The best shape of cluster for the spinless t–V model on the star lattice at n = 1/3

Spinless fermions move on an infinite two-dimensional lattice with sites A, B, C, D, E and F in each cell. Each cell's bonds, with the far end's cell offset in brackets, are of two types:
  α (in triangles): A–B, A–C, B–C, D–E, D–F, E–F
  β (between triangles): A–D, E–B(1,0), F–C(0,1)
Each site has three bonds.

  H = Σ_bonds [−t T_ij + V n_i n_j],

with T_ij = c†_i c_j + h.c. and n_i = c†_i c_i. Here t = 1 and V = −1. There are n = 1/3 fermions per site, or 2 per cell, and e is the ground-state energy per site.

Which of these clusters of six sites gives the highest lower bound on e? Sites are named by position, so B10 is site B of cell (1,0).
  (a) A01 D01 E01 F10 B11 C11
  (b) A00 B00 D00 F00 B01 C01
  (c) A00 B00 C00 D00 E00 B10
  (d) A00 B00 D00 E00 F00 C01
  (e) A00 D00 E00 F00 C01 B10
  (f) A00 B00 C00 D00 E00 F00

Bounds are rounded outwards (lower ones down, upper ones up), and probabilities so that they add up to 1; a tiny safety margin can shift even round values. Gaps come from the printed numbers.

Averaging a ground state over the lattice's symmetries keeps its energy and gives equivalent terms equal means. All sites are equivalent. So if a cluster operator h has the same total coefficient, for each type of term, as one cell of H − μ Σ n_i, then 6e − 2μ = ⟨h⟩, which is at least the lowest level λ of h over all sectors of particle number. Each bound has its own best μ, and a cluster's means refer to a mixture of the lowest states of h with the right density. A cell has six α bonds and three β bonds, so with the sites numbered as listed, equal weights are:
cluster | bonds | shape | weight of a bond (α, β) | of a site
(a) | α 23 56, β 12 35 46 | path | 3, 1 | 1
(b) | α 12 34 56, β 13 46 | path | 2, 3/2 | 1
(c) | α 12 13 23 45, β 14 56 | triangle, three dangling sites | 3/2, 3/2 | 1
(d) | α 12 34 35 45, β 13 56 | triangle, three dangling sites | 3/2, 3/2 | 1
(e) | α 23 24 34, β 12 36 45 | triangle, three dangling sites | 2, 1 | 1
(f) | α 12 13 23 45 46 56, β 14 | two triangles | 1, 3 | 1

Upper bounds come from trial states. Uncorrelated sites, filled at random, have energy −1/6. A Hartree–Fock state with about equal densities on all sites gives e ≤ −0.8108. Separate strips holding 17/18 of the bonds, in matrix-product states of bond dimension 20, give e ≤ −0.8011. A gap is the distance from a lower bound to −0.8108, relative to the energy −1/6 + 0.8108 ≈ 0.6441 gained over the uncorrelated sites.

Each bound is at its best μ. N lists the particle numbers in one optimal mixture, with uncertified probabilities.
cluster | equal weights | optimized weights | gap | N | seconds
(a) | −1.1172 | −0.9262 | 18% | 2 | 0.1
(b) | −0.9559 | −0.9262 | 18% | 2 | 0.1
(c) | −0.9423 | −0.8698 | 9.2% | 1 (0.157), 2 (0.686), 3 (0.157) | 0.1
(d) | −0.9284 | −0.8525 | 6.5% | 1 (0.167), 2 (0.666), 3 (0.167) | 0.2
(e) | −0.9480 | −0.8409 | 4.7% | 1 (0.50), 3 (0.50) | <0.1
(f) | −0.9702 | −0.8531 | 6.6% | 1 (0.12), 2 (0.76), 3 (0.12) | <0.1

Cluster (e) is best after optimization, while with equal weights (d) is best. More bonds do not settle it: (f) has 7, against 6 in (e). Reweighting helps (a) most, by 0.1910.

The weights of (b), at μ = −2.14, round to
  h = −2.48(T_12 + T_56)/2 − 3.52 T_34 − 3(T_13 + T_46)/2 − 2.68(n_1 n_2 + n_5 n_6)/2 − 3.32 n_3 n_4 − 3(n_1 n_3 + n_4 n_6)/2 + 3.85(n_1 + n_6)/2 + 1.6(n_2 + n_5)/2 + 7.39(n_3 + n_4)/2.
With 0, 1, 2, … fermions the lowest levels are about 0.00, −0.95, −1.277, −1.20, −0.45, 0.81, 3.84. The proved minimum gives e ≥ [−1.2772 − 2.14 × 2]/6 = −0.9262.

The weights of (d), at μ = −1.59, round to
  h = −0.09 T_12 − 1.53 T_34 − 2.88 T_35 − 1.5 T_45 − 1.53 T_13 − 1.47 T_56 − 0.17 n_1 n_2 − 1.84 n_3 n_4 − 2.17 n_3 n_5 − 1.82 n_4 n_5 − 1.53 n_1 n_3 − 1.47 n_5 n_6 + n_1 + 0.09 n_2 + 3.32 n_3 + 0.99 n_4 + 3.26 n_5 + 0.88 n_6.
The levels are about 0.00, −1.939, −1.935, −1.931, −1.918, −1.11, 0.54. The proved minimum gives e ≥ [−1.9392 − 1.59 × 2]/6 = −0.8532. A separate certificate, not shown, has less rounded coefficients, and its own minimum over all particle numbers gives −0.8525.

For (e), at μ = −1.68, h is the sum over rows of the coefficient times the average of the operators.
operators | equal share | mean at equal shares (uncertified) | optimized coefficient, rounded
n_i, total 10.08:
  n_1, n_5, n_6 | 1/2 | 0.10 | 1.83
  n_2, n_3, n_4 | 1/2 | 0.57 | 8.25
The terms that leave no choice add −6(T_23 + T_24 + T_34)/3 − 3(T_12 + T_36 + T_45)/3 − 6(n_2 n_3 + n_2 n_4 + n_3 n_4)/3 − 3(n_1 n_2 + n_3 n_6 + n_4 n_5)/3.
The levels are about 0.00, −1.686, −1.668, −1.685, −1.27, 0.40, 1.08. The proved minimum gives e ≥ [−1.6857 − 1.68 × 2]/6 ≥ −0.8410. A separate certificate with less rounded coefficients gives −0.8409. Equal weights let ⟨n_2⟩ exceed ⟨n_1⟩ by 0.47, and the optimum brings both to about 0.33.

The gap 0.0301 of (e) splits among the terms of H by the difference of their uncertified means:
term | coefficient per site | mean in the bound | in the best trial state | part of the gap
T_ij on α bonds | −1 | 0.5507 | 0.5670 | −0.016
T_ij on β bonds | −0.5 | 0.4132 | 0.3450 | 0.034
n_i n_j on α bonds | −1 | 0.0421 | 0.0308 | 0.011
n_i n_j on β bonds | −0.5 | 0.0829 | 0.0814 | 0.001

Two shapes can share H, each adding its own λ. Pairing (e) with (a), (b), (c), (d) or (f) gains nothing at this precision.

Result: −0.8409 ≤ e ≤ −0.8108, a gap of 4.7%. The lower bound comes from the separate certificate for cluster (e).

With V tripled, the optimized bounds become (a) −1.5001, (b) −1.5001, (c) −1.5001, (d) −1.5001, (e) −1.5001 and (f) −1.5001, so now (a), (b), (c), (d), (e) and (f) tie for best.